At which order in the interaction does each density-matrix bound fail? Fluoroborane (H₂BF), (10e, 9o)

The model geometry is planar C2v, with these bond lengths in Å: B–F 1.32; each B–H 1.21. Angle: H1–B–H2 124°. H is the Coulomb Hamiltonian of 10 electrons in the 9 active orbitals of a ¹A₁ CASSCF/cc-pVDZ solution, with 3 inner orbitals (3 a₁) kept full. The orbitals listed are the canonical Hartree–Fock orbitals of this H. This finite model is defined by its integrals in double precision, and its lower bounds say nothing about the continuum.

Orbitals (C2v labels; main atomic weights; outer means beyond the valence shells):
1 (a₁): σ(B–F); F 2p 71%, B 2s 15%
2 (b₂): mixed; F 2p 82%, B 2p 14%
3 (b₁): F 2pπ
4 (a₁): σ(B–H); H 1s 47%, B 2s 27%
5 (b₂): σ(B–H); H 1s 50%, B 2p 35%
6 (a₁): σ*(B–H); H 1s 46%, B 2s 32%
7 (b₁): partly outer F p
8 (a₁): σ*(B–F); B 2p 33%, B 2s 17%, non-valence 32%
9 (b₂): outer F p

The determinant Φ with occupations |222220000⟩ lies at −125.3233 hartree. E is H's lowest singlet eigenvalue, in millihartree (mEh) from there, and −E will be called the correlation energy. Now let F be Φ's Fock operator and H(λ) = F + λ(H − F), with integrals again in double precision. E(λ) is its lowest singlet eigenvalue minus ⟨Φ|H(λ)|Φ⟩. How do the lower bounds on E(λ)/λ² depend on λ?

Energy bounds are rounded outwards (lower ones down, upper ones up). The gaps and percentages that follow come from the printed numbers.

⟨H⟩ is linear in the one- and two-electron density matrices (the moments), so its minimum under conditions that every state obeys is a lower bound, here certified in interval arithmetic. The minimizing moments are called the optimum. With annihilators a, occupations n = a†a and their total N, ⟨B†B⟩ ≥ 0 for any linear combination B of monomials aa (D), a†a† (Q) or a†a (G). For aaa (T1) or a†aa (T2), the three-electron terms cancel in ⟨B†B + BB†⟩ ≥ 0. The moments are spin-invariant, and obey the sum rules ⟨X(N − 10)⟩ = ⟨XS_z⟩ = 0 for X = 1 or a†a.

The orbital energies are −962, −708, −676, −628, −479, 588, 877, 1023, 1165 mEh. As λ → 0, E/λ² tends to the MP2 energy. In it, moving electrons i,j → a,b gives −c(x² + y² − xy)/Δ, with the repulsion integrals x = (i,a|j,b) and y = (i,b|j,a), the rise Δ in orbital energies, and c = 1, 2 or 4 orderings of the indices. The largest terms are:
1,3 → 7,8: (1,7|3,8) = 26 and (1,8|3,7) = 145, so −4×(26² + 145² − 26×145)/3538 = −20.3
2,3 → 7,9: (2,7|3,9) = 17 and (2,9|3,7) = 129, so −4×(17² + 129² − 17×129)/3426 = −17.2
1,2 → 8,9: (1,8|2,9) = 125 and (1,9|2,8) = 22, so −4×(125² + 22² − 125×22)/3858 = −13.9
3,3 → 7,7: (3,7|3,7) = 183, so −183²/3106 = −10.8
1,1 → 8,8: (1,8|1,8) = 195, so −195²/3970 = −9.6
2,2 → 9,9: (2,9|2,9) = 147, so −147²/3746 = −5.8
3,5 → 7,9: (3,7|5,9) = 60 and (3,9|5,7) = 5, so −4×(60² + 5² − 60×5)/3197 = −4.2
From unrounded integrals, all terms add up to −104.26 (uncertified).

Bounds on E/λ², from above by the numerically exact full-CI state Ψ, with each gap as a share of that correlation energy. Pauli caps each spin orbital at one electron, and – was not solved.
λ | weight of Φ | upper | D+Pauli | DQ | DG | DQG | DQG+T1 | DQG+T1+T2
1/32 | 0.99997 | −104.299 | −145696 (139591%) | −609 (484%) | −113.36 (8.7%) | −107.01 (2.6%) | −105.263 (0.92%) | –
1/16 | 0.99988 | −104.348 | −74845 (71626%) | −604 (479%) | −113.54 (8.8%) | −107.11 (2.6%) | −105.324 (0.94%) | –
1/8 | 0.9995 | −104.4628 | −39319 (37539%) | −596 (471%) | −113.92 (9.1%) | −107.33 (2.7%) | −105.472 (0.97%) | −104.4640 (0.0011%)
1/4 | 0.9981 | −104.7615 | −21472 (20396%) | −582 (456%) | −114.84 (9.6%) | −107.92 (3.0%) | −105.879 (1.1%) | −104.7681 (0.0063%)
1/2 | 0.9920 | −105.6527 | −12347 (11586%) | −568 (438%) | −117.26 (11%) | −109.60 (3.7%) | −107.133 (1.4%) | −105.6931 (0.038%)
1 | 0.965 | −108.833 | −8175 (7412%) | −624 (473%) | −124.92 (15%) | −115.31 (6.0%) | −111.68 (2.6%) | −109.094 (0.24%)
2 | 0.784 | −126.02 | −4942 (3822%) | −1681 (1234%) | −165.5 (31%) | −146.5 (16%) | −137.18 (8.9%) | −128.53 (2.0%)
−1/2 | 0.9923 | −104.3514 | −21416 (20423%) | −700 (571%) | −112.40 (7.7%) | −107.66 (3.2%) | −105.723 (1.3%) | −104.3905 (0.037%)
−1 | 0.968 | −106.097 | −12125 (11328%) | −1080 (918%) | −115.31 (8.7%) | −111.49 (5.1%) | −109.32 (3.0%) | −106.403 (0.29%)
seconds at λ = 1 | – | – | 0.1 | 0.2 | 0.2 | 0.2 | 0.5 | 4.2

If a gap in E goes as λᵖ, then doubling λ multiplies the gap in E/λ² by 2ᵖ⁻².
conditions | λ | p
D+Pauli | 1/32 to 1/16 | 2 + log₂(74740.652/145591.701) = 1.0
DQ | 1/32 to 1/16 | 2 + log₂(499.652/504.701) = 2.0
DG | 1/32 to 1/16 | 2 + log₂(9.192/9.061) = 2.0
DQG | 1/32 to 1/16 | 2 + log₂(2.762/2.711) = 2.0
DQG+T1 | 1/32 to 1/16 | 2 + log₂(0.976/0.964) = 2.0
DQG+T1+T2 | 1/4 to 1/2 | 2 + log₂(0.0404/0.0066) = 4.6
To judge by these couplings: D+Pauli fails already at first order; DQ, DG, DQG and DQG+T1 get the second-order (MP2) term wrong; DQG+T1+T2 has an error that falls much faster than λ².

An eigenvalue is the least value of a condition's mean square over B with coefficients of norm 1. These are uncertified, like the moments below (– if above −10⁻⁵).
λ | 1/8 | 1/4 | 1/2 | 1 | 2 | −1/2 | −1
G at the DQ optimum | −0.023 | −0.082 | −0.27 | −0.85 | −2.9 | −0.37 | −1.7
T1 at the DQG optimum | −0.00004 | −0.00016 | −0.00070 | −0.0041 | −0.047 | −0.00048 | −0.0020
T2 at the DQG optimum | −0.00006 | −0.00025 | −0.0010 | −0.0057 | −0.075 | −0.0011 | −0.0046

At λ = 1/4, the DQ optimum violates G, for example on orbital 6 [σ*(B–H)]. For B = a†₆↑a₆↓, B†B = (1−n₆↑)n₆↓ = n₆↓ − n₆↑n₆↓ has the rounded mean 0.000 in Ψ, but −0.004 in that optimum.

At λ = 1/4, the DQG optimum violates T1, for example on orbitals 3 [F 2pπ], 6 [σ*(B–H)] and 7 [partly outer F p]. For B = a₇↑a₆↑a₃↑ (braces are anticommutators), {B†, B} = n₃↑n₆↑n₇↑ + (1−n₃↑)(1−n₆↑)(1−n₇↑) = 1 − n₃↑ − n₆↑ − n₇↑ + n₃↑n₆↑ + n₃↑n₇↑ + n₆↑n₇↑ has the mean 0.00001 in Ψ, but −0.00003 in that optimum.

At λ = 1/4, the DQG optimum violates T2, for example on orbitals 2 [mixed], 3 [F 2pπ], 5 [σ(B–H)], 7 [partly outer F p] and 9 [outer F p]. Take B₁ = a†₃↑a₅↑a₂↑ and B₂ = a†₇↑a₉↑a₅↑.
rounded mean of | Ψ | DQG
{B₁†, B₁} = n₂↑(1−n₃↑)n₅↑ + (1−n₂↑)n₃↑(1−n₅↑) = n₃↑ − n₂↑n₃↑ + n₂↑n₅↑ − n₃↑n₅↑ | 0.000550 | 0.000562
{B₂†, B₂} = n₅↑(1−n₇↑)n₉↑ + (1−n₅↑)n₇↑(1−n₉↑) | 0.000341 | 0.000252
{B₁†, B₂} = −[n₅↑ + (1−n₅↑)]a†₂↑a†₇↑a₉↑a₃↑ = −a†₂↑a†₇↑a₉↑a₃↑ | 0.000410 | 0.000410
In the last column the cross term's size exceeds the Cauchy–Schwarz limit √(0.000562×0.000252) = 0.000376. For B = 2B₁ − 3B₂, ⟨B†B + BB†⟩ = 4×0.000562 + 9×0.000252 − 12×0.000410 = −0.000404, against 0.000349 in Ψ.

At λ = 2, the DQ optimum violates G, for example on orbitals 2 [mixed] and 5 [σ(B–H)]. For B = a†₂↑a₅↑, B†B = (1−n₂↑)n₅↑ = n₅↑ − n₂↑n₅↑ has the mean 0.038 in Ψ, but −0.511 in that optimum.

At λ = −1, the DG optimum violates Q, for example on orbitals 4, 5 [σ(B–H)] and 6 [σ*(B–H)]. Take B₁ = a†₆↑a†₆↓, B₂ = a†₅↑a†₅↓ and B₃ = a†₄↑a†₄↓.
rounded mean of | Ψ | DG
B₁†B₁ = (1−n₆↑)(1−n₆↓) = 1 − n₆↑ − n₆↓ + n₆↑n₆↓ | 0.9978 | 0.9962
B₂†B₂ = (1−n₅↑)(1−n₅↓) = 1 − n₅↑ − n₅↓ + n₅↑n₅↓ | 0.0011 | 0.0018
B₃†B₃ = (1−n₄↑)(1−n₄↓) = 1 − n₄↑ − n₄↓ + n₄↑n₄↓ | 0.0011 | 0.0017
B₁†B₂ = a₆↓a₆↑a†₅↑a†₅↓ = a†₅↑a†₅↓a₆↓a₆↑ | 0.0298 | 0.0396
B₁†B₃ = a₆↓a₆↑a†₄↑a†₄↓ = a†₄↑a†₄↓a₆↓a₆↑ | 0.0303 | 0.0427
B₂†B₃ = a₅↓a₅↑a†₄↑a†₄↓ = a†₄↑a†₄↓a₅↓a₅↑ | 0.0010 | 0.0002
For B = B₁ − 9B₂ − 10B₃, the last column gives ⟨B†B⟩ = 0.9962 + 81×0.0018 + 100×0.0017 − 18×0.0396 − 20×0.0427 + 180×0.0002 = −0.2188, against 0.2345 in Ψ.

The DQ gap is 32 times the DG gap with repulsion (λ = 1), and 106 times it with attraction (λ = −1).